Replacing the long-range repulsion in a 13-dot piece of the square lattice by a short-range lower bound

The dots, with one orbital each, lie on a square grid:

 1   2   3
 4   5   6   7
 8   9      10
    11  12  13

The 16 nearest-neighbour bonds are 1–2–3, 4–5–6–7, 8–9, 11–12–13, 1–4, 2–5, 3–6, 4–8, 5–9, 7–10, 9–11 and 10–13. The Hamiltonian is H = −t Σ hᵢⱼ + U Σ nᵢ↑nᵢ↓ + Σ Vᵢⱼnᵢnⱼ, where hᵢⱼ = Σσ (c†ᵢσ cⱼσ + h.c.) hops along a bond. Here t = 1 and U = 12, so energies are in units of t. The last sum has each pair of dots once. At r spacings apart, Vᵢⱼ is 4/r rounded to 0.01.

E₀ is the lowest energy of this finite extended Hubbard model with three electrons. How much of the repulsion can a short-range model keep, while staying below it as an operator?

Bounds are rounded outwards (lower ones down, upper ones up), and the uniform repulsion W is rounded down. Errors come from the printed numbers.

Up to one-body terms the repulsion is ½Σᵢⱼ Vᵢⱼnᵢnⱼ, with Vᵢᵢ = U. Some of its rows are:
dot 1: 12.00, 4.00, 2.00, 4.00, 2.83, 1.79, 1.26, 2.00, 1.79, 1.11, 1.26, 1.11, 0.94
dot 2: 4.00, 12.00, 4.00, 2.83, 4.00, 2.83, 1.79, 1.79, 2.00, 1.41, 1.33, 1.26, 1.11
dot 3: 2.00, 4.00, 12.00, 1.79, 2.83, 4.00, 2.83, 1.41, 1.79, 1.79, 1.26, 1.33, 1.26
dot 5: 2.83, 4.00, 2.83, 4.00, 12.00, 4.00, 2.00, 2.83, 4.00, 1.79, 2.00, 1.79, 1.41
dot 6: 1.79, 2.83, 4.00, 2.00, 4.00, 12.00, 4.00, 1.79, 2.83, 2.83, 1.79, 2.00, 1.79
dot 7: 1.26, 1.79, 2.83, 1.33, 2.00, 4.00, 12.00, 1.26, 1.79, 4.00, 1.41, 1.79, 2.00

Put xᵢ = nᵢ − ρᵢ, with ρ = (0.25, 0.29, 0.24, 0.29, 0.21, 0.17, 0.12, 0.24, 0.17, 0.22, 0.12, 0.22, 0.46) rounded from the symmetry-averaged density of H's numerical ground state and adjusted so that Σxᵢ = 0; all eigenvalues below are on such neutral vectors. If V − W is positive semidefinite on them, dropping ½x·(V − W)x can only lower the energy. This is Onsager's argument, and it leaves the repulsion W and a one-body potential. The simpler model's ground state, tried in the full H, also gives an upper bound. A uniform on-site W can be as large as V's least eigenvalue, 6.248, whose charge pattern is (0.27, −0.40, 0.21, −0.40, 0.57, −0.30, 0.07, 0.21, −0.30, 0.01, 0.07, 0.01, −0.02). With W = 6.24, the dropped term's mean in H's numerical ground state is spread over V's eigenvectors as follows.

eigenvalue v | ⟨x²⟩ along it | ½(v − 6.24)⟨x²⟩
6.248 | 0.2332 | 0.001
6.959 | 0.2555 | 0.092
7.034 | 0.1841 | 0.073
7.270 | 0.2182 | 0.112
7.436 | 0.2419 | 0.145
8.132 | 0.2524 | 0.239
8.814 | 0.2468 | 0.318
9.266 | 0.1899 | 0.287
10.770 | 0.1485 | 0.336
11.788 | 0.1340 | 0.372
15.484 | 0.0830 | 0.384
17.413 | 0.0420 | 0.235

A small semidefinite program then chooses, for each of three ranges, a W that is positive semidefinite on neutral vectors and makes that mean nearly least, and V − W ⪰ 0 is checked exactly after rounding. The table has one entry of each symmetry class where some W isn't 0.

dot or pair | V | W on-site | W up to one bond | W up to two bonds
1 | 12.00 | 7.62 | 9.74 | 10.43
2 | 12.00 | 5.49 | 8.49 | 9.59
3 | 12.00 | 7.35 | 8.48 | 9.72
5 | 12.00 | 5.38 | 8.28 | 9.90
6 | 12.00 | 6.82 | 7.46 | 9.38
7 | 12.00 | 7.52 | 8.43 | 9.80
10 | 12.00 | 6.39 | 8.47 | 9.54
13 | 12.00 | 7.27 | 9.52 | 10.51
1–2 | 4.00 | 0 | 1.44 | 2.14
2–3 | 4.00 | 0 | 1.18 | 1.83
2–5 | 4.00 | 0 | 0.71 | 1.98
3–6 | 4.00 | 0 | 0.59 | 1.66
5–6 | 4.00 | 0 | 1.00 | 1.80
6–7 | 4.00 | 0 | 0.66 | 1.66
7–10 | 4.00 | 0 | 1.27 | 1.86
10–13 | 4.00 | 0 | 1.28 | 2.16
1–3 | 2.00 | 0 | 0 | 0.37
1–5 | 2.83 | 0 | 0 | 1.19
2–4 | 2.83 | 0 | 0 | 0.73
2–6 | 2.83 | 0 | 0 | 0.59
2–9 | 2.00 | 0 | 0 | 0.07
3–5 | 2.83 | 0 | 0 | 0.89
3–7 | 2.83 | 0 | 0 | 0.82
5–7 | 2.00 | 0 | 0 | 0.17
6–9 | 2.83 | 0 | 0 | 0.61
6–10 | 2.83 | 0 | 0 | 0.56
7–13 | 2.00 | 0 | 0 | 0.46
10–12 | 2.83 | 0 | 0 | 0.64

Each interacting model's energy is certified by Cholesky factorization in every spin sector, in about 0.1 s. The best determinant found gives −0.698, which is 0.381 above the last row's upper bound. Errors are measured from that bound, as shares of this correlation energy.

W | largest eigenvalue of V − W | dropped term's mean in H's state | Σ⟨nᵢ↑nᵢ↓⟩ in the simpler model | E₀ ≥ | E₀ ≤ | lower bound's error
none (Hartree) | 17.41 | 9.549 | 0.33 | −12.786 | 3.967 | 3073%
uniform on-site | 11.17 | 2.594 | 0.02 | −4.055 | −0.572 | 781%
on-site | 10.91 | 2.117 | 0.02 | −3.466 | −0.707 | 627%
up to one bond | 6.32 | 0.787 | 0.01 | −1.961 | −0.948 | 231%
up to two bonds | 2.88 | 0.234 | 0.01 | −1.327 | −1.064 | 65%
all of V | 0.00 | 0.000 | 0.01 | −1.080 | −1.079 | –

Cutting V off in the fluctuations x, while keeping the one-body potential, isn't safe. Taking U alone or U and the bonds' Vᵢⱼ as W leaves least eigenvalues of −5.75 and −5.23 in V − W, and gives energies of about 2.521 and −0.221, both above E₀.